Cutting a C₂₂H₁₆ non-Kekulé diradical with four hexagons into fragments: lower bounds in the Hubbard model

The molecule is C₂₂H₁₆, with the SMILES [CH2]C=C(c1ccccc1)c1cc2c3c(cccc3c1)C=C[CH]2. Its 22 carbons, numbered in that order, have one π orbital each, and the 25 bonds are 1–2–…–9, 10–11–…–19, 20–21–22, 3–10, 4–9, 10–19, 12–22, 13–18 and 14–20. The Hamiltonian is H = −t Σ hᵢⱼ + U Σ nᵢ↑nᵢ↓, where hᵢⱼ = Σσ (c†ᵢσ cⱼσ + h.c.) hops along a bond. Here t = 1 and U = 4, so energies are in units of t.

We bound E₀, the lowest energy of this finite lattice model with 22 π electrons, using interacting pieces of at most six atoms.

Bounds are rounded outwards (lower ones down, upper ones up, after a tiny safety margin that can shift even round values), unless marked “about”. Gaps and percentages come from the printed numbers.

From above, the best determinant found, with Sᶻ = 1, gives −11.541 and a matrix-product state of bond dimension 300 gives E₀ ≤ −13.962, with a hopping energy of −23.8. For a lower bound, put xᵢ = nᵢ − 1 and qᵢ = xᵢ²/2. Since Σxᵢ = 0, the on-site terms equal 4Σqᵢ. If H is cut into pieces, E₀ is at least the sum of their lowest eigenvalues, each taken over all electron numbers N and spins S (Anderson's bound).

Start with the bonds. Each term is shared equally among those of the 25 pieces that contain it. Like pieces share a row.

piece | how many | N, S | energy ≥
−h₁₂ + 4q₁ + 2q₂ | 1 | 2, 0 | −1.0001
−h₂₃ + 2q₂ + (4/3)q₃ | 11 | 2, 0 | −1.3334
−h₃₄ + (4/3)(q₃ + q₄) | 5 | 2, 0 | −1.4416
−h₅₆ + 2(q₅ + q₆) | 8 | 2, 0 | −1.2361

So E₀ ≥ −1.0001 − 11×1.3334 − 5×1.4416 − 8×1.2361 = −32.7643. The pieces' ground states disagree: ⟨q₂⟩ is 0.100 in {1, 2} but 0.154 in {2, 3} (the symmetry-averaged trial state has 0.102). Moving a little of a term to the piece where it contributes the higher energy raises the sum.

The next table tunes the shares, then adds a free-electron piece that spans the whole graph (its minimum is −Σ|one-electron levels|), and then lets overlapping pieces trade terms Sᵢ·Sⱼ, xᵢxⱼ and longer hops that cancel in the sum. A piece that lies inside a larger one is dropped. A linking piece is a bond that those rings miss, with its neighbours if that makes at most six.

pieces | how many | atoms in each | equal | tuned | free piece | trades | gap/hopping energy | seconds
bonds | 25 | 2 | −32.77 | −32.63 | −24.73 | −24.73 | 45% | 0.9
stars (an atom and its neighbours) | 21 | 3–4 | −19.64 | −17.12 | −17.12 | −16.81 | 12% | 2.3
connected triples | 35 | 3 | −21.57 | −19.59 | −19.11 | −19.07 | 21% | 3.6
hexagons with linking pieces | 7 | 5–6 | −17.75 | −16.65 | −16.56 | −16.40 | 10% | 11
connected sets of four | 57 | 4 | −21.51 | −16.64 | −16.64 | −16.05 | 8.8% | 18
bonds with all their neighbours | 24 | 4–6 | −19.28 | −16.12 | −16.12 | −15.51 | 6.5% | 23

For the bonds with all their neighbours, the three steps remove 59%, 0% and 11% of the equal shares' gap. The connected sets of four end above the hexagons with linking pieces, although the latter have up to six atoms. Without the free piece, the tuned bonds do worse than simply dropping U, which gives about −29.69.

Here is a whole certificate on the bonds with all their neighbours, with the shares from the column “tuned” rounded. Copies are images under the symmetries of H. A piece's slack is its mean in the symmetry-averaged trial state less its bound.

piece | copies | N, S | energy ≥ | slack
−(h₁₂ + h₂₃) − 0.3(h₃₄ + h₃,₁₀) + 4(q₁ + q₂) + 3q₃ + 0.05q₄ − 0.05q₁₀ | 1 | 4, 0 or 6, 0 | −1.624 | 0.165
−0.1h₃₄ − 0.05(h₄₅ + h₄₉) + 0.25q₃ + 0.35q₄ + 0.05(q₅ + q₉) | 1 | 4, 1 | −0.133 | 0.049
0.05(q₃ + q₁₀) | 1 | 2, 0 or 2, 1 | −0.001 | 0.013
−0.3h₃₄ − 0.45h₄₅ − 0.35h₄₉ − 0.1h₅₆ + 0.15q₃ + 1.95q₄ + 1.35q₅ − 0.1q₆ + 0.3q₉ | 2 | 4, 1 or 6, 1 | −0.769 | 0.111
−0.35h₃,₁₀ − 0.5h₁₀,₁₁ − 0.4h₁₀,₁₉ − 0.15h₁₁,₁₂ + 0.2q₃ + 2.05q₁₀ + 1.75q₁₁ − 0.1q₁₂ + 0.4q₁₉ | 2 | 5, 1/2 | −0.905 | 0.140
−0.15h₄₅ − 0.55h₅₆ − 0.35h₆₇ − 0.15q₄ + 1.75q₅ + 2.2q₆ + 0.5q₇ | 2 | 3, 1/2 or 5, 1/2 | −0.717 | 0.090
−0.35h₅₆ − 0.5h₆₇ − 0.15h₇₈ + 0.55q₅ + 2.05q₆ + 1.5q₇ − 0.15q₈ | 2 | 3, 1/2 or 5, 1/2 | −0.689 | 0.075
−0.1h₁₀,₁₁ − 0.35h₁₁,₁₂ − 0.25(h₁₂,₁₃ + h₁₂,₂₂) − 0.05q₁₀ + 1.2q₁₁ + 1.45q₁₂ + 0.1q₁₃ + 0.2q₂₂ | 2 | 5, 1/2 | −0.614 | 0.098
−0.25(h₁₁,₁₂ + h₁₂,₂₂) − 0.35h₁₂,₁₃ − 0.1(h₁₃,₁₄ + h₁₃,₁₈) + 0.35q₁₁ + 1.4q₁₂ + 1.1q₁₃ + 0.2q₂₂ | 2 | tie, 5 to 7 electrons | −0.652 | 0.105
−0.25h₁₁,₁₂ − 0.2h₁₂,₁₃ − 0.35h₁₂,₂₂ − 0.1h₂₁,₂₂ + 0.3q₁₁ + 1.4q₁₂ + 0.1q₁₃ − 0.05q₂₁ + 1.1q₂₂ | 2 | 5, 1/2 | −0.572 | 0.089
−0.1(h₁₂,₁₃ + h₁₃,₁₈) − 0.4h₁₃,₁₄ − 0.25(h₁₄,₁₅ + h₁₄,₂₀) + 1.2q₁₃ + 1.5q₁₄ + 0.25(q₁₅ + q₂₀) | 1 | tie, 5 to 7 electrons | −0.680 | 0.111
−0.15h₁₂,₂₂ − 0.35h₂₀,₂₁ − 0.5h₂₁,₂₂ − 0.15q₁₂ + 0.6q₂₀ + 2q₂₁ + 1.85q₂₂ | 2 | 3, 1/2 or 5, 1/2 | −0.661 | 0.091
−0.2h₁₃,₁₄ − 0.3h₁₄,₁₅ − 0.25h₁₄,₂₀ − 0.1h₁₅,₁₆ + 0.1q₁₃ + 1.4q₁₄ + q₁₅ − 0.05q₁₆ + 0.2q₂₀ | 2 | 5, 1/2 | −0.544 | 0.086
−0.2h₁₄,₁₅ − 0.55h₁₅,₁₆ − 0.4h₁₆,₁₇ − 0.15q₁₄ + 1.95q₁₅ + 2.1q₁₆ + 0.65q₁₇ | 2 | 4, 0 | −0.792 | 0.098

So E₀ ≥ −1.624 − 0.133 − 0.001 − 2×0.769 − 2×0.905 − 2×0.717 − 2×0.689 − 2×0.614 − 2×0.652 − 2×0.572 − 0.680 − 2×0.661 − 2×0.544 − 2×0.792 = −16.268. The slacks of all copies add up to 2.304, which is this certificate's gap up to rounding, and 12% of that lies in the piece on {3, 10, 11, 12, 19} and its image. The best entry in the table of all the cuts gives −15.51 ≤ E₀ ≤ −13.962.